Envelope bounds from Coulomb and oscillator tangents

(a) A particle in four dimensions has H = −∇² + V with V = −1/√r − 8/r (ħ²/2m = 1). E(n, ℓ) is the level with n radial nodes and angular momentum ℓ. Enclose E(0, 0), E(0, 8) and E(2, 1).
(b) As in (a), with V = −8/√r − 8/r.

Bounds are rounded outwards (lower ones down, upper ones up). Percentage gaps come from the rounded numbers as printed.

(a) Here V′ = 1/(2r^(3/2)) + 8/r², and
  (r²V′)′ = 1/(4√r) ≥ 0
  (V′/r)′ = −24/r⁴ − 5/(4r^(7/2)) ≤ 0
So V is convex in −1/r and concave in r². It lies above each tangent A − Z/r, with levels A − Z²/(2n + 2ℓ + 3)², and below each tangent B + ω²r², with levels B + ω(4n + 2ℓ + 4).

E(0, 0). The best Coulomb contact solves r³V′ = 9/2, near r = 0.538. At r = 9/16, Z = r²V′ = 67/8 and A = V + rV′ = −2/3, so E ≥ −2/3 − (67/24)² = −4873/576 > −8.461. For the oscillator r³V′ = 8 near 0.943. At r = 1, ω² = V′/(2r) = 17/4 and B = V − rV′/2 = −53/4, so E ≤ −53/4 + 4√(17/4) = 2√17 − 53/4 < −5.003.

E(0, 8). The best Coulomb contact solves r³V′ = 361/2, near r = 17.8. At r = 169/9, Z = r²V′ = 61/6 and A = V + rV′ = −3/26, so E ≥ −3/26 − (61/114)² > −0.402. For the oscillator r³V′ = 200 near 19.6. At r = 81/4, ω² = V′/(2r) = 328/531441 and B = V − rV′/2 = −47/54, so E ≤ −47/54 + 20√(328/531441) < −0.373.

E(2, 1). The best Coulomb contact solves r³V′ = 81/2, near r = 4.47. At r = 4, Z = r²V′ = 9 and A = V + rV′ = −1/4, so E ≥ −1/4 − 1² = −5/4 = −1.25. For the oscillator r³V′ = 98 near 10.2. At r = 9, ω² = V′/(2r) = 19/2916 and B = V − rV′/2 = −7/4, so E ≤ −7/4 + 14√(19/2916) = 7√19/27 − 7/4 < −0.619.

The bounds, and their gap as a share of the state's kinetic energy, are
level | lower | upper | numerical (uncertified) | kinetic energy (uncertified) | gap
E(0, 0) | −8.461 | −5.003 | −8.4046 | 7.75 | 45%
E(0, 8) | −0.402 | −0.373 | −0.4001 | 0.283 | 10%
E(2, 1) | −1.250 | −0.619 | −1.2179 | 0.998 | 63%

(b) Here V′ = 4/r^(3/2) + 8/r², and
  (r²V′)′ = 2/√r ≥ 0
  (V′/r)′ = −24/r⁴ − 10/r^(7/2) ≤ 0
So V is convex in −1/r and concave in r².

E(0, 0). The best Coulomb contact solves r³V′ = 9/2, near r = 0.424. At r = 4/9, Z = r²V′ = 32/3 and A = V + rV′ = −6, so E ≥ −6 − (32/9)² = −1510/81 > −18.642. For the oscillator r³V′ = 8 near 0.704. At r = 16/25, ω² = V′/(2r) = 21875/1024 and B = V − rV′/2 = −125/4, so E ≤ −125/4 + 4√(21875/1024) = 25√35/8 − 125/4 < −12.762.

E(0, 8). The best Coulomb contact solves r³V′ = 361/2, near r = 9.02. At r = 9, Z = r²V′ = 20 and A = V + rV′ = −4/3, so E ≥ −4/3 − (20/19)² = −2644/1083 > −2.442. For the oscillator r³V′ = 200 near 9.76. At r = 169/16, ω² = V′/(2r) = 43008/4826809 and B = V − rV′/2 = −712/169, so E ≤ −712/169 + 20√(43008/4826809) < −2.325.

E(2, 1). The best Coulomb contact solves r³V′ = 81/2, near r = 2.76. At r = 25/9, Z = r²V′ = 44/3 and A = V + rV′ = −12/5, so E ≥ −12/5 − (44/27)² = −18428/3645 > −5.056. For the oscillator r³V′ = 98 near 5.61. At r = 25/4, ω² = V′/(2r) = 576/15625 and B = V − rV′/2 = −148/25, so E ≤ −148/25 + 14√(576/15625) = −404/125 = −3.232.

The bounds, and their gap as a share of the state's kinetic energy, are
level | lower | upper | numerical (uncertified) | kinetic energy (uncertified) | gap
E(0, 0) | −18.642 | −12.762 | −18.1521 | 12.3 | 48%
E(0, 8) | −2.442 | −2.325 | −2.4250 | 1.10 | 11%
E(2, 1) | −5.056 | −3.232 | −4.7403 | 2.52 | 72%